TM gap above band 1 of a rectangular photonic crystal of round rods, with plane group p2mm

Light in the plane of an infinite crystal obeys −∇²E = (2πν)² εE, for the field perpendicular to the plane, where ν is 1 over the vacuum wavelength. The cell is spanned by perpendicular vectors of lengths 1 and 0.8. With centres in fractional coordinates, ε = 12 in a disc of radius 0.28 centred at (0, 1/2); and ε = 1 elsewhere. Bound max ν₁(k) and min ν₂(k) over the Brillouin zone.

Bounds, including that on |k|, are rounded outwards (lower ones down, upper ones up). So are the percentages that bound gap/midgap, which come from the printed bounds on ν.

Wave vectors are listed in the reciprocal basis, so exp(2πi G·r) is periodic for integers G = (h, j), and |G|² = h² + 1.5625j². The discs fill f = π×0.28²/0.8 ≈ 0.3079 of the cell. So ε has mean 4.387 and Fourier coefficients 11 × f F S, where F = 2J₁(x)/x at x = 2π|G| × radius, and S is the mean of exp(−2πi G·r) over the centres. These are the first few, with each entry calculated from unrounded values:

G | G² | x | F | S | coefficient
(1, 0) | 1 | 1.76 | 0.660 | 1 | 2.235
(0, 1) | 1.5625 | 2.20 | 0.506 | −1 | −1.713
(1, 1) | 2.5625 | 2.82 | 0.287 | −1 | −0.972
(2, 0) | 4 | 3.52 | 0.074 | 1 | 0.249
(2, 1) | 5.5625 | 4.15 | −0.058 | −1 | 0.197
(0, 2) | 6.25 | 4.40 | −0.092 | 1 | −0.311
(1, 2) | 7.25 | 4.74 | −0.121 | 1 | −0.410

Write [g] for a function's matrix in the kept plane waves. Ritz's method, with [ε], gives upper bounds. By Cauchy–Schwarz, multiplication by a positive g is at least the operator that is [1/g]⁻¹ on those waves and 0 on the rest. Apply that to g = c − ε, with a constant c > 12. The omitted waves then decouple and see ε = c. So replacing [ε] by c − [1/g]⁻¹ gives lower bounds, so long as each omitted wave has |k + G|² ≥ cν².

For example, at k = (1/2, 0) keep the two waves with |k + G|² = 0.25, the next having 1.8125. The better standing wave puts 0.3079 + 0.2032 of its square in the discs, so its Ritz value is ν² ≈ 0.25/(0.5111×12 + 0.4889×1), and ν₁ ≤ 0.195. For ν = 0.185, c ≈ 52.96, and the replacement's larger eigenvalue is c − 1/(0.5111×0.024414 + 0.4889×0.019246) ≈ 7.272, at most |k|²/ν² ≈ 7.305. So ν₁ ≥ 0.185 there.

Symmetry and time reversal leave 1/4 of the zone, a quadrilateral with corners Γ = (0, 0), X = (1/2, 0), Y = (0, 1/2) and S = (1/2, 1/2). There |k| ≤ 0.801, so c = (least omitted |G| − 0.801)²/0.45², rounded down, serves up to ν = 0.45. Where a coarse search puts the edges:

waves | next G² | c | ν₁ at S | ν₂ at X | time
15 | 6.25 | 14.2 | [0.244, 0.258] | [0.275, 0.311] | 6 ms
47 | 18.0625 | 58.7 | [0.25600, 0.25688] | [0.3063, 0.3091] | 10 ms
133 | 55.0625 | 216 | [0.25669, 0.25683] | [0.30843, 0.30883] | 40 ms
353 | 140.5625 | 603 | [0.256792, 0.256820] | [0.308702, 0.308787] | 0.4 s

With 353 waves, the symmetry points and corners have:

k | vacuum ν² | ν₁ | ν₂
Γ | 0, 1 (×2) | [0.000, 0.001] | [0.416, 0.417]
X | 1/4 (×2) | [0.187, 0.188] | [0.308, 0.309]
Y | 0.39 (×2) | [0.232, 0.233] | [0.333, 0.334]
S | 0.64 (×4) | [0.256, 0.257] | [0.363, 0.364]

The quadratic form is convex in k. So on a triangle, the top Ritz value in the centre's lowest state is greatest at a corner, and bounds ν₁ from above. Five triangles give ν₁ ≤ 0.2906:

corners | its ν there
Γ, Y, (1/4, 1/4) | 0.0473, 0.2764, 0.1800
Γ, X, (1/4, 1/4) | 0.0385, 0.2245, 0.1814
(1/4, 1/4), Y, S | 0.2026, 0.2473, 0.2906
(1/4, 1/4), X, (1/2, 1/4) | 0.1916, 0.1969, 0.2282
(1/4, 1/4), (1/2, 1/4), S | 0.2047, 0.2238, 0.2839

For ν₂, take the lower-bound form, replace it by its tangent in k at the centre, and add a large penalty, of rank one, on its own lowest state there. The least eigenvalue is then at most ν₂², and concave in k, so it's least at a corner. Five triangles give ν₂ ≥ 0.2747:

corners | its ν there
Γ, Y, S | 0.3802, 0.2925, 0.3033
Γ, (1/4, 0), (1/4, 1/4) | 0.4099, 0.3606, 0.3721
(1/4, 0), X, (1/4, 1/4) | 0.3593, 0.2747, 0.3725
(1/4, 1/4), X, (1/2, 1/4) | 0.3701, 0.2769, 0.3360
(1/4, 1/4), (1/2, 1/4), S | 0.3634, 0.3383, 0.3376

Now bisect the worst cell repeatedly, each half keeping its parent's bound if that is better.

triangles | max ν₁ ≤ | min ν₂ ≥ | gap/midgap ≥ | time
2 + 2 | 0.3299 | 0.2573 | not proved | 0.1 s
5 + 5 | 0.2906 | 0.2747 | not proved | 0.5 s
20 + 20 | 0.2581 | 0.3077 | 17.5% | 2.2 s
80 + 80 | 0.2569 | 0.3087 | 18.3% | 11 s

So 0.2569 < ν < 0.3087 has no TM mode. Conversely ν₁ ≥ 0.256792 at S and ν₂ ≤ 0.308787 at X, which encloses both edges and limits the ratio to 18.4%. Before rounding, the cutoff's uncertainty in those two levels makes up nearly all of the enclosures' combined width. Those two Ritz states hold 98% and 75% of their electric energy where ε = 12.

TE modes fill this gap: band 1 runs from 0 at Γ to above 0.376 at S.

With 147 waves and other sizes:

radius | max ν₁ | min ν₂
0.235 | [0.276, 0.277] | [0.360, 0.362]
0.265 | [0.262, 0.263] | [0.324, 0.326]
0.295 | [0.251, 0.253] | [0.292, 0.294]
0.325 | [0.244, 0.245] | [0.265, 0.266]

Raising ε anywhere lowers every frequency, so 0.263 < ν < 0.292 stays free of TM modes even if each radius errs independently by up to 0.015.